Stacking of close-packed layers, with J₁, J₂, J₃ and K

An infinite stack of close-packed layers has each layer in position A, B or C, unlike the one below. Let σᵢ = +1 if the step to layer i is A→B, B→C or C→A, and −1 otherwise. The energy is the sum over i of w = −J₁σᵢ₋₁σᵢ − J₂σᵢ₋₂σᵢ − J₃σᵢ₋₃σᵢ − Kσᵢ₋₅σᵢ₋₃σᵢ₋₂σᵢ. Bound the least energy per layer, E₀, over all sequences, for (J₁, J₂, J₃, K) = (−1, −3, −2, −2), (1, −2, 1, −1) and (2, −1, 3, −3).

Call a layer h if its two neighbours have the same position, and c otherwise. Then σ changes sign exactly at the h layers, so the letters fix every term. A sequence is a walk v → v′ on 16 states, the last four symbols, and w(x) is the cost of appending x. For any function u, u(v′) − u(v) telescopes, so E₀ ≥ min [w + u(v′) − u(v)] over all steps. Any cycle's mean cost is an upper bound, and the best u reaches the minimum mean cycle.

For (−1, −3, −2, −2), no step is cheaper than appending h to cccc, so E₀ ≥ −1 − 3 − 2 − 2 = −8. Howard's policy iteration chooses one step p from each state, at first the cheapest. It keeps the best cycle, reroutes the states that miss it, and solves u(v) = w − (cycle mean) + u(v′) along p. The next round takes the steps of least w + u(v′). The table gives each round's p, after rerouting, and its u.

v | w(c) | w(h) | p₁ | u₁
cccc | 8 | −8 | h | −46/5
ccch | −6 | 6 | c | −18/5
cchc | 4 | −4 | h | 0
cchh | −2 | 2 | c | −12/5
chcc | 4 | −4 | h | −6/5
chch | −2 | 2 | c | 8/5
chhc | 0 | 0 | c | −14/5
chhh | 2 | −2 | h | −16/5
hccc | 4 | −4 | h | −26/5
hcch | −2 | 2 | c | 2/5
hchc | 0 | 0 | c | 6/5
hchh | 2 | −2 | h | −14/5
hhcc | 8 | −8 | h | −26/5
hhch | −6 | 6 | c | −12/5
hhhc | 4 | −4 | h | −4
hhhh | −2 | 2 | c | −18/5

Round 1: repeating (hcchc) = 15R gives E₀ ≤ −12/5. Take u = u₁. Then no excess Δ = w + u(v′) − u(v) + 12/5 is negative:

v | u | Δ(c) | Δ(h)
cccc | −46/5 | 52/5 | 0
ccch | −18/5 | 0 | 48/5
cchc | 0 | 26/5 | 0
cchh | −12/5 | 0 | 18/5
chcc | −6/5 | 12/5 | 0
chch | 8/5 | 0 | 0
chhc | −14/5 | 0 | 14/5
chhh | −16/5 | 18/5 | 0
hccc | −26/5 | 12/5 | 0
hcch | 2/5 | 0 | 8/5
hchc | 6/5 | 0 | 14/5
hchh | −14/5 | 22/5 | 0
hhcc | −26/5 | 52/5 | 0
hhch | −12/5 | 0 | 8
hhhc | −4 | 26/5 | 0
hhhh | −18/5 | 0 | 22/5

Δ vanishes along chch → hchc → chcc → hcch → cchc → chch, which repeats (cchch), the polytype 15R with layers ABCACBCABACABCB, so E₀ = (3J₂ + 3J₃ − J₁ − K)/5 = −12/5. Other cycles, such as (cchchhhhch) = 10H, have no excess either. In all, 11 steps on 10 states lie on such cycles. The largest eigenvalue of their adjacency matrix is the root 1.1010 of x¹⁰ − x⁵ − 1, whose logarithm, 0.096, is the residual entropy per layer. Now vary J₂ alone. As E₀ is concave, certificates at the crossings and limits (not shown) prove the whole table.

a ground state | E₀ | range
(ch) = 4H | 2 + J₂ | J₂ ≤ −13/2
(cchch) = 15R | (3J₂ − 3)/5 | −13/2 ≤ J₂ ≤ −3
(cchchhhhch) = 10H | (J₂ − 9)/5 | −3 ≤ J₂ ≤ −1
(cchh) = 12R | −2 | −1 ≤ J₂ ≤ 1
(h) = 2H | −1 − J₂ | J₂ ≥ 1

For (1, −2, 1, −1), no step is cheaper than appending c to cchh, so E₀ ≥ −1 − 2 − 1 − 1 = −5.

v | w(c) | w(h) | p₁ | u₁ | p₂ | u₂
cccc | 1 | −1 | h | −4 | h | 0
ccch | −3 | 3 | c | −4 | c | −2/5
cchc | 3 | −3 | h | −2 | h | 6/5
cchh | −5 | 5 | c | −6 | c | −8/5
chcc | −1 | 1 | c | −4 | c | 4/5
chch | −1 | 1 | c | 0 | h | 14/5
chhc | 1 | −1 | h | −2 | h | 2
chhh | −3 | 3 | c | −6 | c | −8/5
hccc | −1 | 1 | c | −4 | c | 2/5
hcch | −1 | 1 | c | −2 | h | 4/5
hchc | 1 | −1 | h | 0 | c | 16/5
hchh | −3 | 3 | c | −4 | c | 2/5
hhcc | 1 | −1 | h | −2 | h | 6/5
hhch | −3 | 3 | c | −2 | c | 8/5
hhhc | 3 | −3 | h | −4 | h | 0
hhhh | −5 | 5 | c | −8 | c | −18/5

Gaps are relative to the full range of the energy per layer, from the minimum to the maximum mean cycle, 32/5.
Round 1: repeating (ch) = 4H gives E₀ ≤ −1. A worst step, chch → hchh, gives E₀ ≥ 1 − 4 = −3, a gap of 31%.
Round 2: repeating (hchhchcccc) = 30R gives E₀ ≤ −7/5. Take u = u₂. Then no excess Δ = w + u(v′) − u(v) + 7/5 is negative:

v | u | Δ(c) | Δ(h)
cccc | 0 | 12/5 | 0
ccch | −2/5 | 0 | 16/5
cchc | 6/5 | 4 | 0
cchh | −8/5 | 0 | 32/5
chcc | 4/5 | 0 | 12/5
chch | 14/5 | 4/5 | 0
chhc | 2 | 8/5 | 0
chhh | −8/5 | 0 | 12/5
hccc | 2/5 | 0 | 8/5
hcch | 4/5 | 4/5 | 0
hchc | 16/5 | 0 | 0
hchh | 2/5 | 0 | 12/5
hhcc | 6/5 | 8/5 | 0
hhch | 8/5 | 0 | 16/5
hhhc | 0 | 28/5 | 0
hhhh | −18/5 | 0 | 32/5

Δ vanishes along hchh → chhc → hhch → hchc → chch → hchh, which repeats (chchh), the polytype 10H with layers ABCBABACAB, so E₀ = (J₁ + 3J₂ − 3J₃ − K)/5 = −7/5. Other cycles, such as (cccchchhch) = 30R, have no excess either. In all, 11 steps on 10 states lie on such cycles. The largest eigenvalue of their adjacency matrix is the root 1.1010 of x¹⁰ − x⁵ − 1, whose logarithm, 0.096, is the residual entropy per layer. Now vary J₂ alone.

a ground state | E₀ | range
(ch) = 4H | 1 + J₂ | J₂ ≤ −3
(chchh) = 10H | (3J₂ − 1)/5 | −3 ≤ J₂ ≤ −2
(cccchchhch) = 30R | (J₂ − 5)/5 | −2 ≤ J₂ ≤ 0
(c) = 3C | −1 − J₂ | J₂ ≥ 0

For (2, −1, 3, −3), no step is cheaper than appending c to cchh, so E₀ ≥ −2 − 1 − 3 − 3 = −9.

v | w(c) | w(h) | p₁ | u₁ | p₂ | u₂ | p₃ | u₃
cccc | −1 | 1 | c | 0 | h | 34/11 | h | 0
ccch | −3 | 3 | c | −16 | c | 0 | c | −4
cchc | 5 | −5 | h | −14 | h | 10/11 | h | −4
cchh | −9 | 9 | c | −14 | c | 6/11 | c | −8
chcc | −7 | 7 | c | −12 | c | 46/11 | c | −8
chch | 3 | −3 | h | −10 | h | 42/11 | h | −2
chhc | −1 | 1 | c | −6 | h | 82/11 | h | −2
chhh | −3 | 3 | c | −20 | h | −4/11 | h | −8
hccc | −7 | 7 | c | −6 | h | 100/11 | c | −4
hcch | 3 | −3 | h | −16 | h | −4/11 | h | −8
hchc | −1 | 1 | c | −12 | c | 58/11 | c | −6
hchh | −3 | 3 | c | −8 | h | 52/11 | h | −2
hhcc | −1 | 1 | c | −6 | h | 30/11 | h | −4
hhch | −3 | 3 | c | −14 | c | 48/11 | c | −6
hhhc | 5 | −5 | h | −18 | h | 16/11 | h | −8
hhhh | −9 | 9 | c | −26 | c | −60/11 | c | −14

Gaps are relative to the full range, 12.
Round 1: repeating (c) = 3C gives E₀ ≤ −1. The worst step, cccc → ccch, gives E₀ ≥ 1 − 16 = −15, a gap of 117%.
Round 2: repeating (chhhhchccch) = 33R gives E₀ ≤ −23/11. The worst step, hccc → cccc, gives E₀ ≥ −7 + 34/11 − 100/11 = −13, a gap of 91%.
Round 3: repeating (hchhhhchcccc) = 36R gives E₀ ≤ −3. Take u = u₃. Then no excess Δ = w + u(v′) − u(v) + 3 is negative:

v | u | Δ(c) | Δ(h)
cccc | 0 | 2 | 0
ccch | −4 | 0 | 2
cchc | −4 | 4 | 0
cchh | −8 | 0 | 12
chcc | −8 | 0 | 10
chch | −2 | 2 | 0
chhc | −2 | 0 | 0
chhh | −8 | 0 | 0
hccc | −4 | 0 | 10
hcch | −8 | 10 | 0
hchc | −6 | 0 | 8
hchh | −2 | 0 | 0
hhcc | −4 | 2 | 0
hhch | −6 | 0 | 10
hhhc | −8 | 12 | 0
hhhh | −14 | 0 | 12

Δ vanishes along cchh → chhc → hhcc → hcch → cchh, which repeats (cchh), the polytype 12R with layers ABCACABCBCAB, so E₀ = K = −3. Other cycles, such as (cccchchhch) = 30R, (cccchchhhch) = 22H and (cccchchhhhch) = 36R, have no excess either. In all, 19 steps on 16 states lie on such cycles. The largest eigenvalue of their adjacency matrix is the root 1.1482 of x¹⁶ − x¹² − x⁶ − x⁵ − x⁴ + x + 1, whose logarithm, 0.138, is the residual entropy per layer. Now vary J₃ alone.

a ground state | E₀ | range
(cch) = 6H | 2 + J₃ | J₃ ≤ −6
(cccchch) = 7H | (J₃ − 22)/7 | −6 ≤ J₃ ≤ 1
(cchh) = 12R | −3 | 1 ≤ J₃ ≤ 3
(cccchchhch) = 30R | (−12 − J₃)/5 | 3 ≤ J₃ ≤ 11/2
(c) = 3C | 2 − J₃ | J₃ ≥ 11/2